Entropy of a five-state model with exclusions on the square lattice

Each site of the infinite square lattice is in one of the states a, b, c, d, e. Nearest neighbours must form one of the pairs aa, ab, ac, bb, bd, cc, de, in either order. All allowed configurations have weight 1. Bound κ = lim Z^(1/N), where Z sums these weights on a rectangle of N sites with free boundaries. The entropy per site is ln κ.

Bounds are rounded outwards (lower ones down, upper ones up). Gaps and percentages come from the printed numbers.

Let λₙ and μₙ be the growth factors of Z per row on an open strip and on a cylinder, with rows of n sites. Building Z column by column instead uses a matrix S that is symmetric, because the weights are mirror symmetric. Rayleigh's principle for S, with half of a strip as trial vector, gives κ^(n−m) ≥ λₙ/λₘ for odd m < n, and tr Sⁿ gives κⁿ ≤ μₙ for even n (Calkin–Wilf).

Each growth factor is the top eigenvalue of a transfer matrix T. Rows equivalent under spatial symmetry form one class. Entry (i, j) sums the weights of all rows of class j that can follow one of class i. Rows that are forbidden, or that nothing can follow, are left out.

Strip of 1, on a, b, c, d, e: T = [1 1 1 0 0; 1 1 0 1 0; 1 0 1 0 0; 0 1 0 0 1; 0 0 0 1 0] maps (55, 50, 35, 23, 9) to (140, 128, 90, 59, 23), so 140/55 ≤ λ₁ ≤ 90/35. Numerically, λ₁ ≈ 2.5563.
Strip of 2, on aa, ab, ac, bb, bd, cc, de: T = [1 2 2 1 0 1 0; 1 2 1 1 1 0 0; 1 1 2 0 0 1 0; 1 2 0 1 2 0 0; 0 1 0 1 1 0 1; 1 0 2 0 0 1 0; 0 0 0 0 1 0 1] maps (33, 28, 23, 26, 13, 18, 3) to (179, 151, 125, 141, 70, 97, 16), so 16/3 ≤ λ₂ ≤ 125/23. Numerically, λ₂ ≈ 5.4114. Closing it changes nothing, so μ₂ = λ₂.
Cylinder of 3, on aaa, aab, aac, abb, acc, bbb, bbd, ccc: T = [1 3 3 3 3 1 0 1; 1 3 2 3 1 1 1 0; 1 2 3 1 3 0 0 1; 1 3 1 3 0 1 2 0; 1 1 3 0 3 0 0 1; 1 3 0 3 0 1 3 0; 0 1 0 2 0 1 2 0; 1 0 3 0 3 0 0 1] maps (53, 43, 39, 38, 31, 36, 18, 27) to (569, 459, 414, 407, 333, 386, 191, 290), so 191/18 ≤ μ₃ ≤ 333/31. Numerically, μ₃ ≈ 10.688.
Cylinder of 4, on aaaa, aaab, aaac, aabb, aacc, abab, abac, abbb, abdb, acac, accc, bbbb, bbbd, bdbd, bded, cccc, dede: T = [1 4 4 4 4 2 4 4 0 2 4 1 0 0 0 1 0; 1 4 3 4 2 2 3 4 1 1 1 1 1 0 0 0 0; 1 3 4 2 4 1 3 1 0 2 4 0 0 0 0 1 0; 1 4 2 4 1 2 2 4 2 0 0 1 2 0 0 0 0; 1 2 4 1 4 0 2 0 0 2 4 0 0 0 0 1 0; 1 4 2 4 0 2 2 4 2 1 0 1 2 1 0 0 0; 1 3 3 2 2 1 3 1 1 1 1 0 0 0 0 0 0; 1 4 1 4 0 2 1 4 3 0 0 1 3 1 0 0 0; 0 1 0 2 0 1 1 3 2 0 0 1 2 1 1 0 0; 1 2 4 0 4 1 2 0 0 2 4 0 0 0 0 1 0; 1 1 4 0 4 0 1 0 0 2 4 0 0 0 0 1 0; 1 4 0 4 0 2 0 4 4 0 0 1 4 2 0 0 0; 0 1 0 2 0 1 0 3 2 0 0 1 3 1 1 0 0; 0 0 0 0 0 1 0 2 2 0 0 1 2 1 2 0 1; 0 0 0 0 0 0 0 0 1 0 0 0 1 1 2 0 1; 1 0 4 0 4 0 0 0 0 2 4 0 0 0 0 1 0; 0 0 0 0 0 0 0 0 0 0 0 0 0 1 2 0 1] maps (241, 196, 176, 173, 139, 175, 134, 162, 82, 139, 117, 158, 79, 46, 10, 103, 3) to (5518, 4498, 4023, 3954, 3183, 4000, 3058, 3712, 1873, 3185, 2680, 3609, 1818, 1048, 230, 2350, 69), so 1048/46 ≤ μ₄ ≤ 1818/79. Numerically, μ₄ ≈ 22.889.

Each eigenvalue lies between a Rayleigh quotient and the largest ratio (Tv)ᵢ/vᵢ of a positive vector (Collatz–Wielandt), and what follows uses those enclosures unrounded, or the exact values. The table takes the best m, and gives the least gap so far in ln κ over the entropy, Δ ≈ 0.775 per site. The time at n = 5 includes finding μ₅.
n | m | κ ≥ | κ ≤ | gap/Δ | time
2 | 1 | 2.1169 | 2.3263 | 12% | <0.01 s
3 | 1 | 2.1403 | – | 11% | <0.01 s
4 | 3 | 2.1699 | 2.1873 | 1.0% | 0.01 s
5 | 3 | 2.1704 | – | 1.0% | 0.04 s
6 | 5 | 2.1711 | 2.1745 | 0.20% | 0.3 s
7 | 5 | 2.1711 | – | 0.20% | 0.4 s
8 | 7 | 2.17117 | 2.17206 | 0.053% | 17 s

Altogether 0.77526 ≤ ln κ ≤ 0.77568. Averaging each interaction independently, like Pauling, gives κ ≈ 5 × (11/25)² = 0.96800, whose logarithm lies 104% of Δ below the lower bound.